An electron in a nanocrystal of cubic symmetry with 30 facets

In nm, the crystal is cut out by x ≤ 2 and 3x + y + z ≤ 8, with their images under every permutation and sign change of x, y and z. Bound the lowest eigenvalue λ of the continuum −∇² with hard walls, and the confinement energy 38.1λ/m meV for an effective mass of m = 0.04 electron masses.

Bounds are rounded outwards (lower ones down, upper ones up). Gaps, percentages and energies in meV come from the printed bounds.

facet | copies | corners | area | distance from (0, 0, 0) | copies×area/distance
x = 2 | 6 | (2, 0, −2), (2, 2, 0), (2, 0, 2), (2, −2, 0) | 8 | 2 | 24
3x + y + z = 8 | 24 | (2, 2, 0), (8/5, 8/5, 8/5), (2, 0, 2) | 2√11/5 | 8√11/11 | 66/5

The volume is 32 + 128/5 = 288/5, and a ball of that volume has a lower level (Faber–Krahn), so λ ≥ 1.719. A trial state that is constant on scaled copies of the surface gives λ ≤ π²Σ(area/distance)/(3×volume) ≈ π²×37.200/(3×57.600), at most 2.125.

The section at height z or −z has the area S = 16 − z² for 0 ≤ z ≤ 8/5 and −48 + 80z − 26z² for 8/5 ≤ z ≤ 2. By Faber–Krahn in the plane it costs at least V = (2.4048255…)²π/S, so the lowest level of −f″ + Vf is a lower bound. With each slab's least V, integrate −f″ + Vf = 1.78f downwards from f(2) = 0:

down to z | largest S | V ≥ | −f′/f
1.9 | 10.14 | 1.79 | 10.0
1.8 | 11.76 | 1.54 | 4.99
1.7 | 12.86 | 1.41 | 3.30
1.6 | 13.44 | 1.35 | 2.45
1.5 | 13.75 | 1.32 | 1.93
1.4 | 14.04 | 1.29 | 1.58
1.3 | 14.31 | 1.26 | 1.32
1.2 | 14.56 | 1.24 | 1.11
1.1 | 14.79 | 1.22 | 0.952
1 | 15.00 | 1.21 | 0.817
0.9 | 15.19 | 1.19 | 0.701
0.8 | 15.36 | 1.18 | 0.599
0.7 | 15.51 | 1.17 | 0.507
0.6 | 15.64 | 1.16 | 0.423
0.5 | 15.75 | 1.15 | 0.346
0.4 | 15.84 | 1.14 | 0.272
0.3 | 15.91 | 1.14 | 0.202
0.2 | 15.96 | 1.13 | 0.135
0.1 | 15.99 | 1.13 | 0.068
0 | 16.00 | 1.13 | 0.0033

With no node and f still growing at the middle, λ ≥ 1.78. Among states even under x → −x, y → −y and z → −z, Liu's Crouzeix–Raviart bound (7746 faces) puts the first two levels above 1.78 and 5.72. Given the second, Lehmann–Goerisch turns each Ritz upper bound into a lower one, here with polynomials on 39 tetrahedra:

degree | functions | lower | upper | gap/upper | time
2 | 55 | 1.866 | 1.886 | 1.1% | 10 ms
3 | 180 | 1.8722 | 1.8736 | 0.075% | 30 ms
4 | 422 | 1.87265 | 1.87301 | 0.019% | 60 ms
6 | 1413 | 1.872787 | 1.872844 | 0.0030% | 0.2 s

With 1.872787 ≤ λ ≤ 1.872844, the energy is 1783.82 to 1783.89 meV, of which Faber–Krahn proves 92% and the slices 95%. The lowest level that is odd under x → −x lies in [3.7649, 3.7663], by the same method, so it is 1802.1 to 1803.6 meV higher.